A lower bound from an effective Hamiltonian: 6 electrons in 5 orbitals of nitrosamine

Nitrosamine (H₂N₂O, SMILES NN=O, with its heavy atoms numbered from the left). It lies in the xy plane. Bond lengths in Å: N1–N2 1.31; N2–O 1.22. We keep 6 electrons in 5 localized RHF/6-31G* orbitals, and freeze the other 18. Filled in the mean field: 1 = sp(O), 2 = πz(N2–O), 3 = p(O). Empty: 4 = πz*(N1–N2–O), 5 = outer p(O). Outer orbitals lie beyond the valence shells.
H = Σ h_pq E_pq + ½ Σ (pq|rs) (E_pq E_rs − δ_qr E_ps), where E_pq = a†_p↑ a_q↑ + a†_p↓ a_q↓. It is defined by these rounded integrals, in millihartree, with h_pq = h_qp and (pq|rs) = (qp|rs) = (rs|pq). Any others are small, and are set to zero.
h11 = −4274, h22 = −3465, h33 = −3798, h44 = −2483, h55 = −2085, h13 = 3, h15 = 82, h24 = −687, h35 = 793
(11|11) = 865, (11|22) = 603, (11|33) = 732, (11|44) = 454, (11|55) = 615, (22|22) = 610, (22|33) = 601, (22|44) = 521, (22|55) = 513, (33|33) = 773, (33|44) = 466, (33|55) = 636, (44|44) = 573, (44|55) = 414, (55|55) = 568
(12|12) = 78, (13|13) = 123, (14|14) = 46, (15|15) = 40, (23|23) = 28, (24|24) = 151, (25|25) = 12, (34|34) = 12, (35|35) = 145, (45|45) = 6
(11|15) = −23, (11|24) = 190, (11|35) = −196, (22|15) = −14, (22|24) = 82, (22|35) = −124, (33|13) = −3, (33|15) = −17, (33|24) = 150, (33|35) = −198, (44|15) = −8, (44|24) = −46, (44|35) = −74, (55|13) = 17, (55|15) = −18, (55|24) = 112, (55|35) = −143
(12|14) = 58, (13|15) = −41, (15|24) = −8, (15|35) = 15, (23|25) = −5, (23|34) = 17, (23|45) = −7, (24|35) = −75, (25|34) = −6, (25|45) = 7, (34|45) = −6

The aim is a lower bound on the lowest singlet level of one symmetry from a small matrix. The search is for the few configurations that have to be treated exactly. The exact low levels and their states were computed first, by diagonalization. No proof relies on them, but they were used to pose the problem, and help to choose the symmetry, where to start, which bounds to try or keep and when to stop. A ket such as |2u2d0⟩ is the normalized, spin-adapted configuration with those occupations n1, n2, …, where u and d are single electrons that raise and lower the running spin by ½ (Condon–Shortley phases, creators in orbital order). Numbers are shown rounded, so 0.00 need not be exactly zero, and bounds are rounded outwards. Any number whose inputs aren't all shown comes from unrounded values, and a list of the lowest or largest may stop within a tie.

Setting up
Every term of H conserves the parity of n2 + n4. E₁ ≤ E₂ ≤ … are the levels of H on the 28 singlet configurations of 6 electrons with n2 + n4 even.
Measure energies from ⟨22200|H|22200⟩ = 2h11 + 2h22 + 2h33 + (11|11) + (22|22) + (33|33) + 4(11|22) + 4(11|33) + 4(22|33) − 2(12|12) − 2(13|13) − 2(23|23) = −2·4274 − 2·3465 − 2·3798 + 865 + 610 + 773 + 4·603 + 4·732 + 4·601 − 2·78 − 2·123 − 2·28 = −13540. The mean field of |22200⟩, F_pq = h_pq + Σ_r n_r [(pq|rr) − ½(pr|rq)], has F11 = −940, F22 = −553, F33 = −510, F44 = 190 and F55 = 1246, with the rest at most 3 in size.
The lowest diagonal energies:
  |22200⟩ at 0
  ⟨2u2d0|H|2u2d0⟩ = F44 − F22 − (22|44) + 2(24|24) = 190 + 553 − 521 + 2·151 = 524 (πz → πz*)
  ⟨20220|H|20220⟩ = 2F44 − 2F22 + (22|22) + (44|44) − 4(22|44) + 2(24|24) = 2·190 + 2·553 + 610 + 573 − 4·521 + 2·151 = 887 (πz² → πz*²)
  ⟨22020|H|22020⟩ = 2F44 − 2F33 + (33|33) + (44|44) − 4(33|44) + 2(34|34) = 2·190 + 2·510 + 773 + 573 − 4·466 + 2·12 = 906 (p(O)² → πz*²)

Round 1
Gershgorin's theorem, with positive weights w, comes from a square (w_g c_f ± w_f c_g)² in the amplitudes of each two coupled configurations. Outside a chosen model space, it puts H above the diagonal matrix G_f = H_ff − R_f/w_f, with R_f = Σ |H_fg| w_g over the others outside. If the model space has m configurations, then by min-max level m + 1 is at least the lowest row G_f.
Take |22200⟩ as the model space. To reach a target t, start at w = 1 and keep raising each weight to the first whole number above R_f/(H_ff − t).
Take the target t = 0.5 H_ff − 100, the best for the fold below of ten that were tried, each raised by bisection as far as limited weights allow. Four rows fall short, the worst needing 935/362 = 2.6 for |2u2d0⟩, 869/543.5 = 1.6 for |20220⟩ and 1229/1012 = 1.2 for |2uudd⟩. The weights settle at 33 for |2u2d0⟩; 24 for |20220⟩; 15 for |2uudd⟩; 14 for |20u2d⟩; 13 for |22u0d⟩; 12 for |2udud⟩; 9 for |2u0d2⟩; 2 to 7 for 17 more; 1 elsewhere. For example:
  |2u2d0⟩: 524 − (181·24 to |20220⟩ + 144·14 to |20u2d⟩ + 5559 to 14 others)/33 = 163
Solving numerically puts the best energy e for the fold below near −96. For comparison, first take e = 0.
Let i and j run over a model space, and on the span of the other configurations let H be at least a diagonal matrix with entries b_f > e. Completing the square in their amplitudes folds them into the effective Hamiltonian M_ij = H_ij − Σ_f H_if H_fj/(b_f − e) (Löwdin's partitioning). As H − e has no more negative eigenvalues than M − e, and M falls as e rises, level k is at least the lesser of e and M's k-th eigenvalue.
Fold into |22200⟩, with b_f = 0.5 H_ff − 100 and e = 0. The largest terms:
  |22002⟩: coupling 145; H_ff = 2599, b_f − e = 1199.5
  |2uudd⟩: coupling 120; H_ff = 1824, b_f − e = 812
  |2udud⟩: coupling 81; H_ff = 1572, b_f − e = 686
  |20220⟩: coupling 151; H_ff = 887, b_f − e = 343.5
Then:
  M11 = 0 − 151²/343.5 − 120²/812 − 145²/1199.5 − … = −115.6
So E₁ ≥ −115.6. As e falls from 0, M rises at the rate Σ H_1f²/(b_f − e)² = 0.25 at first, so the two meet below −116/1.25 = −92, rounded up.
Fold into |22200⟩, with b_f = 0.5 H_ff − 100 and e = −96. The largest terms:
  |22002⟩: coupling 145; H_ff = 2599, b_f − e = 1295.5
  |2uudd⟩: coupling 120; H_ff = 1824, b_f − e = 908
  |2udud⟩: coupling 81; H_ff = 1572, b_f − e = 782
  |20220⟩: coupling 151; H_ff = 887, b_f − e = 439.5
Then:
  M11 = 0 − 151²/439.5 − 145²/1295.5 − 120²/908 − … = −96.31
So E₁ ≥ −96.4.
A configuration with the coupling v to M's eigenvector costs the bound v²/(b_f − e), against a second-order estimate of v²/(H_ff − e). Moving it into the model space should save about the difference, but moving in a low configuration may instead raise every b_f.
Candidates:
  |22002⟩: H_ff = 2599, v = 145, cost 16, estimate 7.8
  |2u2d0⟩: H_ff = 524, v = 0, cost 0, estimate 0
  |2uudd⟩: H_ff = 1824, v = 119.5, cost 16, estimate 7.4
  |20220⟩: H_ff = 887, v = 151, cost 52, estimate 23
Moving in each pair, with a new scan of the targets for each:
  |22002⟩ and |2u2d0⟩, with t = 710: E₁ ≥ −63.5
  |22002⟩ and |2uudd⟩, with t = 0.5 H_ff − 20: E₁ ≥ −66.9
  |22002⟩ and |20220⟩, with t = 0.6 H_ff − 70: E₁ ≥ −51.0
  |2u2d0⟩ and |2uudd⟩, with t = 760: E₁ ≥ −54.1
  |2u2d0⟩ and |20220⟩, with t = 0.6 H_ff + 100: E₁ ≥ −54.2
  |2uudd⟩ and |20220⟩, with t = 290: E₁ ≥ −48.9

Round 2
Take |22200⟩, |2uudd⟩ and |20220⟩ as the model space.
Take the target t = 290. One row falls short, needing 690/234 = 2.9 for |2u2d0⟩. The weights settle at 3 for |2u2d0⟩; 1 elsewhere. For example:
  |2u2d0⟩: 524 − (145 to |2u0d2⟩ + 144 to |20u2d⟩ + 401 to 12 others)/3 = 294
Fold into |22200⟩, |2uudd⟩ and |20220⟩, with b_f = G_f and e = −48.9. The largest terms:
  |22002⟩: couplings 145, 130, 0; H_ff = 2599, b_f − e = 2029
  |2u2d0⟩: couplings 0, −64, −181; H_ff = 524, b_f − e = 343
  |2udud⟩: couplings 81, 236, 61; H_ff = 1572, b_f − e = 1037
  |20u2d⟩: couplings 0, 203, 144; H_ff = 2359, b_f − e = 1169
  |20022⟩: couplings 0, 120, 145; H_ff = 3610, b_f − e = 2674
Then:
  M11 = 0 − 145²/2029 − 81²/1037 − 46²/1184 − … = −19.7
  M22 = 1824 − 236²/1037 − 203²/1169 − 64²/343 − … = 1694.4
  M33 = 887 − 181²/343 − 144²/1169 − 145²/2674 − … = 754.8
  M23 = 129.9 − 64·181/343 − 203·144/1169 − 236·61/1037 + … = 51.2
  M12 = 119.5 − 81·236/1037 − 145·130/2029 + 12·10/585 + … = 91.8
M's lower triangle:
  |22200⟩: −19.7
  |2uudd⟩: 91.8, 1694.4
  |20220⟩: 142.4, 51.2, 754.8
Its eigenvalues are −48.9, 775.4 and 1703.0. So E₁ ≥ −48.9.
The eigenvector for E₁ is (0.98, −0.05, −0.17). Candidates:
  |22u0d⟩: H_ff = 1410, v = −0.21, cost 0.000, estimate 0.000
  |22002⟩: H_ff = 2599, v = 136.6, cost 9.2, estimate 7.05
  |2u2d0⟩: H_ff = 524, v = 34, cost 3.4, estimate 2.0
  |2udud⟩: H_ff = 1572, v = 58, cost 3.3, estimate 2.1
Moving in each pair, with a new scan of the targets for each, but keeping equal weights where they do nearly as well:
  |22u0d⟩ and |22002⟩, with t = 0.6 H_ff + 90: E₁ ≥ −45.57
  |22u0d⟩ and |2u2d0⟩, with equal weights: E₁ ≥ −46.59
  |22u0d⟩ and |2udud⟩, with t = 350: E₁ ≥ −46.78
  |22002⟩ and |2u2d0⟩, with equal weights: E₁ ≥ −44.46
  |22002⟩ and |2udud⟩, with t = 0.6 H_ff + 20: E₁ ≥ −45.82
  |2u2d0⟩ and |2udud⟩, with equal weights: E₁ ≥ −45.76

Round 3
Take |22200⟩, |2uudd⟩, |20220⟩, |22002⟩ and |2u2d0⟩ as the model space. Equal weights give:
  |22020⟩: 906 − (123 to |02220⟩ + 58 to |02u2d⟩ + 40 to |02022⟩ + 71 to 7 others) = 614
  |22u0d⟩: 1410 − (151 to |20u2d⟩ + 144 to |2u0d2⟩ + 58 to |02202⟩ + 128 to 8 others) = 929
The other 21 rows are at least 1094. So E₆ ≥ 614.
Fold into |22200⟩, |2uudd⟩, |20220⟩, |22002⟩ and |2u2d0⟩, with b_f = G_f and e = −44.46. The largest terms:
  |22u0d⟩: couplings 1.4, 34, 0, 79, −143; H_ff = 1410, b_f − e = 974
  |2udud⟩: couplings 81, 236, 61, 61, −35; H_ff = 1572, b_f − e = 1199
  |2u0d2⟩: couplings 0, −130, 0, −93, 145; H_ff = 3185, b_f − e = 2310
  |20u2d⟩: couplings 0, 203, 144, 0, −144; H_ff = 2359, b_f − e = 1596
  |20022⟩: couplings 0, 120, 145, 151, 0; H_ff = 3610, b_f − e = 2821
  |02220⟩: couplings 46, 0, 78, 0, −82; H_ff = 1974, b_f − e = 1426
Then:
  M11 = 0 − 81²/1199 − 46²/1426 − 40²/2956 − … = −8.15
  M22 = 1824 − 236²/1199 − 203²/1596 − 130²/2310 − … = 1735.07
  M33 = 887 − 144²/1596 − 145²/2821 − 78²/1426 − … = 857.08
  M44 = 2599 − 151²/2821 − 79²/974 − 123²/2956 − … = 2571.18
  M25 = −63.69 + 203·144/1596 + 130·145/2310 + 236·35/1199 + … = −24.89
M's lower triangle:
  |22200⟩: −8.153
  |2uudd⟩: 103.58, 1735.066
  |20220⟩: 143.64, 93.68, 857.08
  |22002⟩: 139.12, 103.82, −11.19, 2571.18
  |2u2d0⟩: 5.62, −24.89, −160.56, 19.40, 473.18
Its eigenvalues are −44.46, 420.59, 919.44, 1739.98 and 2592.80. So E₁ ≥ −44.46.

A trial state for E₁
Let ψ be the normalized lowest state in a trial space of selected configurations, with the mean μ (an upper bound), the residual r = (H − μ)ψ and the variance σ² = |r|². Select |22200⟩, |2uudd⟩, |20220⟩, |22002⟩ and |2u2d0⟩. Then μ = −38.99 and σ² = 8660. Here ψ = 0.98|22200⟩ − 0.16|20220⟩ − 0.06|2u2d0⟩ − 0.05|22002⟩ − 0.05|2uudd⟩.
The largest |r| are 57 on |2udud⟩, 38 on |20022⟩ and 37 on |02220⟩. Totals above each cut:
  above 50: one configuration, gain 2.0, share 37%
  above 30: four configurations, gain 3.4, share 82%
  above 20: six configurations, gain 3.8, share 95%
  above 5: 11 configurations, gain 4.0, share 99.2%
Here the gains are second-order estimates, and the shares are parts of |r|². Add all above 20, which takes the trial space from five to 11 configurations. Then μ = −42.895 and σ² = 487.

Result
So E₁ lies in [−44.46, −42.8], a window of 1.66. Diagonalization gives E₁ = −43.107 and E₂ = 427 (computed).